First stop band for sound in a laminate of three layers

Longitudinal waves cross an infinite laminate of period 1, obeying −(p u′)′ = λ w u with λ = (2πν)². Its layers have thicknesses d = 0.4, 0.4 and 0.2, moduli p = 50, 20 and 20, and densities w = 1.5, 5 and 12. Bound the frequencies ν₁ and ν₂ at the edges of the first gap.

Bounds are rounded outwards (lower ones down, upper ones up). Percentages come from the printed numbers, and those after “at least” are rounded down.

The edges are the two lowest antiperiodic eigenvalues λⱼ = 1/xⱼ, and by Hadamard's theorem the period's transfer matrix has (2 + tr T)/4 = Π(1 − λxⱼ). A layer with r = d/p, m = wd and φ² = λrm multiplies (u, pu′) by [[cos φ, r sin φ/φ], [−λm sin φ/φ, cos φ]]. The running product T is a power series with exact rational coefficients, shown here cut short and rounded:

through layer | r | m | T₁₁ | T₁₂ | T₂₁ | T₂₂
1 | 0.008 | 0.6 | 1 − 0.0024λ + 9.6000×10⁻⁷λ² | 0.008 − 0.0000064λ | −0.6λ + 0.00048λ² | 1 − 0.0024λ + 9.6000×10⁻⁷λ²
2 | 0.02 | 2 | 1 − 0.0344λ + 0.00020523λ² | 0.028 − 0.00034773λ | −2.6λ + 0.030613λ² | 1 − 0.0384λ + 0.00023509λ²
3 | 0.01 | 2.4 | 1 − 0.0724λ + 0.0010522λ² | 0.038 − 0.0011077λ | −5λ + 0.15397λ² | 1 − 0.1176λ + 0.0018233λ²

The full, unrounded product has
(2 + tr T)/4 ≈ 1 − 0.0475 λ + 0.000718853 λ² − 4.32302×10⁻⁶ λ³ + 1.39060×10⁻⁸ λ⁴ − 2.78169×10⁻¹¹ λ⁵ + …

The xⱼ are the Green's operator's eigenvalues, all positive, and Newton's identities give its traces sₙ = Σ xⱼⁿ:
s₁ = Σr Σm/4 = 0.038×5/4 = 0.0475
s₂ ≈ 0.0475 s₁ − 0.000718853 × 2 ≈ 0.000818544
s₃ ≈ 0.0475 s₂ − 0.000718853 s₁ + 4.32302×10⁻⁶ × 3 ≈ 1.77044×10⁻⁵
s₄ ≈ 0.0475 s₃ − 0.000718853 s₂ + 4.32302×10⁻⁶ s₁ − 1.39060×10⁻⁸ × 4 ≈ 4.02266×10⁻⁷
s₅ ≈ 0.0475 s₄ − 0.000718853 s₃ + 4.32302×10⁻⁶ s₂ − 1.39060×10⁻⁸ s₁ + 2.78169×10⁻¹¹ × 5 ≈ 9.39791×10⁻⁹

Since x₁ ≤ s₁, ν₁ ≥ 0.730 (Lyapunov, Krein). The ratio sₙ/sₙ₋₁ bounds x₁ from below, being a weighted mean of the xⱼ. Likewise the roots of (s₃ − xs₂)(s₅ − xs₄) = (s₄ − xs₃)² are Ritz values, and bound x₁ and x₂ from below. From these s₂ to s₅, x² − 0.036061x + 0.00028853 ≈ 0, so x₁ ≥ 0.024077 and x₂ ≥ 0.0119. Each leaves less of s₅ for the other: x₁⁵ + x₂⁵ ≤ s₅, with x₂ ≤ x₁, gives x₁ ≤ 0.024682 and x₂ ≤ 0.0168. The exact traces confirm all four. Without rounding, in terms of ν = 1/(2π√x), and ending at other traces, against a true gap of about 0.3038 (uncertified, from the roots of 2 + tr T):

last trace | ν₁ | ν₂ | share of the gap proved
1 | ≥ 0.730 | ≥ 1.03 | none
2 | [0.940, 1.213] | ≥ 1.11 | none
3 | [0.985, 1.083] | ≥ 1.13 | 15.5%
4 | [1.002, 1.051] | [1.16, 2.51] | 35.9%
5 | [1.013, 1.026] | [1.23, 1.46] | 67.1%
6 | [1.0171, 1.0185] | [1.298, 1.339] | 92.0%
7 | [1.01759, 1.01771] | [1.3179, 1.3238] | 98.8%
8 | [1.0176321, 1.0176419] | [1.32093, 1.32176] | 99.8%
9 | [1.0176355, 1.0176364] | [1.32136, 1.32149] | 99.97%

Nine traces take 19 ms and forbid 1.0176364 < ν < 1.32136, a band 26% as wide as its central frequency. By their upper bounds, the two edges supply at least 51% and 30% of s₁, and 82% and 17% of s₃. The travel time is Σ√(rm) ≈ 0.0693 + 0.200 + 0.155, so Bragg's condition gives ν ≈ 1.18, inside the gap.